A moment hierarchy for spins 1/2 on a 25-site fragment of the honeycomb lattice

All 25 sites have spin s = 1/2. H = Σ J Sᵢ·Sⱼ over 30 bonds:
J = 1 on 1–2, 2–3, 2–4, 3–5, 4–7, 5–6, 5–8, 6–9, 7–8, 7–11, 8–12, 9–10, 9–13, 10–14, 11–16, 12–13, 12–17, 13–18, 14–15, 14–19, 16–17, 16–20, 17–21, 18–19, 18–22, 20–23, 21–22, 21–24, 23–24, 23–25
It has 3.4×10⁷ states and 6 site symmetries. Enclose its ground-state energy E₀.

Bounds are rounded outwards (lower ones down, upper ones up). Gaps and percentages come from the printed bounds.

Luttinger–Tisza. As a matrix, J + diag(μ) ⪰ 0 for μ = 1 on {1,15,25}, 3 on {2,5,7,8,9,12,13,14,16,17,18,21,23} and 2 on {3,4,6,10,11,19,20,22,24}. Then H + ½Σ μSᵢ² is a sum of squares, and E₀ ≥ −½Σ μ s(s+1) = −½(3×1×0.75 + 13×3×0.75 + 9×2×0.75) ≥ −22.500. With s² instead, unentangled states have ⟨H⟩ ≥ −7.500.

Or split H into solvable pieces and their symmetry images, and add up the minima. S(A) sums the spins on the sites A:
  S₂·S(1,3,4) ≥ −(1/2)×(3/2 + 1) = −1.25; likewise S₁₄·S(10,15,19) and S₂₃·S(20,24,25)
  S₅·S(3,6,8) ≥ −(1/2)×(3/2 + 1) = −1.25 [6 images]
  S₁₂·S(8,13,17) ≥ −(1/2)×(3/2 + 1) = −1.25
So E₀ ≥ −3×1.25 − 6×1.25 − 1.25 = −12.5. Luttinger–Tisza's optimum would make S₂·S(1,3,4) ≈ −2.2, below its minimum.

Matrix-product states of spin 5/2 keeping 10, 30, 100 and 300 multiplets (6 s) certify E₀ ≤ −11.538, −11.597, −11.599 and −11.599. From below, minimize ⟨H⟩ over moments that obey ⟨O†O⟩ ≥ 0 for O in a growing span of operators, and two commutator conditions that any ground state meets. Quadratics are Sᵢ·Sⱼ, Sᵢ×Sⱼ and the symmetric traceless tensors SᵢᵃSⱼᵇ. Gaps are relative to the best trial energy, −11.599:
  the identity and the 25 spins, which is Luttinger–Tisza with the best μ (60 moments, <0.1 s): E₀ ≥ −22.500, gap 94%
  + quadratics on the 30 bonds (270 moments, 0.1 s): E₀ ≥ −12.309, gap 6.1%
  + quadratics on 78 pairs within distance 2 (1298 moments, 2 s): E₀ ≥ −12.066, gap 4.0%
  + ⟨[H, Sᵢ·Sⱼ×Sₖ]⟩ = 0 on connected sites (1298 moments, 2 s): E₀ ≥ −12.044, gap 3.8%
  + ⟨[O†, [H, O]]⟩ ≥ 0 on bonds (1298 moments, 2 s): E₀ ≥ −11.965, gap 3.2%
  + Sᵢ(Sⱼ·Sₖ) and Sᵢ·Sⱼ×Sₖ on connected sites (3749 moments, 18 s): E₀ ≥ −11.767, gap 1.4%
So −0.4707 ≤ E₀/25 ≤ −0.4639. Entanglement gains at least −7.5 + 11.599 = 4.099, and the enclosure's width, 0.168, is 4.1% of that.

The quadratics gain 10.434 in reaching −12.066. That bound barely changes without Sᵢ·Sⱼ, falls to −12.333 (3% of the gain lost) without Sᵢ×Sⱼ and barely changes without the tensors.

Uncertified mean ⟨Sᵢ·Sⱼ⟩ in the last relaxation (trial state in brackets), for 54 of the 300 pairs:
  distance 1: −0.491 (−0.487) on 3 pairs like 1–2, −0.356 (−0.352) on 6 pairs like 2–3, −0.427 (−0.420) on 6 pairs like 3–5, −0.403 (−0.396) on 6 pairs like 5–6, −0.341 (−0.335) on 6 pairs like 5–8, −0.378 (−0.371) on 3 pairs like 8–12
  distance 2: 0.224 (0.220) on 6 pairs like 1–3
  distance 3: −0.177 (−0.171) on 6 pairs like 1–5
  distance 4: 0.171 (0.155) on 6 pairs like 1–6
  distance 5: −0.147 (−0.122) on 6 pairs like 1–9
The pieces' gap of 7.8% arises as the trial state's unrounded correlations give S₂·S(1,3,4) ≈ −1.19 against −1.25, S₅·S(3,6,8) ≈ −1.15 against −1.25 and S₁₂·S(8,13,17) ≈ −1.11 against −1.25.

With ⟨H⟩ at most the trial energy, quadratics and commutators certify that in any ground state ⟨Sᵢ·Sⱼ⟩, averaged over the 6 pairs like 5–8, is in [−0.412, −0.228], out of [−0.75, 0.25]. Likewise S(S+1) ≤ 19.5, so the total spin is at most 7/2. As no loop is frustrated, Lieb–Mattis does better, and gives exactly 5/2.